He⁺ in a hard sphere with a field gradient

In atomic units and without spin, H = ½p² − 2/r − 9(2z² − x² − y²) in the continuum ball r < 1, with ψ = 0 at its wall. Enclose E, the lowest level with L_z = 1 and odd parity in z. Levels are counted within that sector.

Bounds are rounded outwards (lower ones and floors down, upper ones up). Gaps come from the printed numbers.

Split off U = −9(2z² − x² − y²), which is at least −18 in the ball. The rest separates, and local energies bound its first levels:
level | orbital | at least | with U = −18
1 | 3d | 13.31 | −4.69
2 | 5g | 30.58 | 12.58
3 | 4d | 37.25 | 19.25
4 | 7i | 52.55 | 34.55

Try f = r²(1 − r)Y(2, 1), where Y(ℓ, m) are normalized spherical harmonics with Condon–Shortley signs.
  (2z² − x² − y²)Y(2, 1) = r²[(2/7)Y(2, 1) + (2√6/7)Y(4, 1)], and ⟨r²⟩ = 28/55.
With ⟨½p²⟩ = 18 and ⟨1/r⟩ = 3/2, E ≤ 18 − 3 − 72/55 ≤ 13.70, and the variance is 141.8. Temple's bound E ≥ ⟨H⟩ − variance/(ρ − ⟨H⟩) needs a floor ρ under level 2 but above ⟨H⟩, and 12.58 is too low.

To raise it, replace U by sU − 18(1 − s), so that every level rises with s. A floor ρ for one level then stays valid at larger s. There, each negative root of (H − ρ)v = μ(H − ρ)²v in a basis gives a floor ρ + 1/μ for one of the levels below (Lehmann). With 56 polynomials, and each s chosen beforehand from their Ritz values:
s | floor used | new floors, from level 1 | seconds, given the matrices
0.85 | 34.55 for level 4 | 9.29, 25.78, 33.87 | 0.003
1 | 33.87 for level 3 | 11.67, 28.06 | 0.002
With ρ = 28.06 as the floor for level 2, the single function f gives E ≥ 13.691 − 141.8/14.37 ≥ 3.8. Four orthogonal functions, each normalized, do better:
function | row of H | row of H² | coefficient
r²(1 − r)Y(2, 1) | 13.691, 6.764, −3.414, 0 | 329.194, 761.972, −181.211, −94.950 | 50
r²(1 − r)(r − 7/10)Y(2, 1) | 6.764, 43.363, −2.118, −2.617 | 761.972, 3567.148, −249.455, −445.564 | −11
r⁴(1 − r)Y(4, 1) | −3.414, −2.118, 33.902, 17.302 | −181.211, −249.455, 2035.039, 4169.719 | 4
r⁴(1 − r)(r − 11/14)Y(4, 1) | 0, −2.617, 17.302, 84.391 | −94.950, −445.564, 4169.719, 15519.857 | −1
That mixture has ⟨H⟩ ≈ 31285.64/2638 ≈ 11.860, ⟨H²⟩ ≈ 380323.669/2638 ≈ 144.171 and variance 3.51, so 11.64 ≤ E ≤ 11.86.

Lehmann's lower bound is Temple's for the best mixture. Here it and Ritz's upper bound use polynomials in r, x, y and z that vanish at the wall, and Δ ≈ 16.4 is the distance to level 2.
degree | functions | Lehmann from 12.58 | Lehmann from 28.06 | Ritz | gap/Δ | seconds, given the matrices
3 | 1 | no bound | 3.8 | 13.7 | 0.60 | 0.003
4 | 2 | −15 | 11.62 | 12.23 | 0.037 | 0.003
5 | 4 | 0 | 11.63 | 11.83 | 0.012 | 0.003
6 | 6 | 11.16 | 11.676 | 11.689 | 7.9e-4 | 0.003
7 | 9 | 11.31 | 11.6764 | 11.6804 | 2.4e-4 | 0.003
9 | 16 | 11.6719 | 11.676887 | 11.676929 | 2.6e-6 | 0.004
11 | 25 | 11.676875 | 11.6768985 | 11.6768996 | 6.7e-8 | 0.004

The best function has ⟨2z² − x² − y²⟩ ≈ 0.246 (f has 0.145), and its largest weights are 0.9686 on Y(2, 1), 0.0311 on Y(4, 1), 2.9e-4 on Y(6, 1) and 1.2e-6 on Y(8, 1) (uncertified).

Scaling the applied field:
factor | steps in s | level 2's floor before | after | lower | upper
0.1 | 0 | 28.78 | 28.78 | 13.1953 | 13.1954
0.3 | 1 | 25.18 | 29.91 | 12.9353 | 12.9354
0.7 | 1 | 17.98 | 28.89 | 12.2856 | 12.2857
1 | 2 | 12.58 | 28.06 | 11.6768 | 11.6769
1.3 | 2 | 7.18 | 27.18 | 10.9566 | 10.9567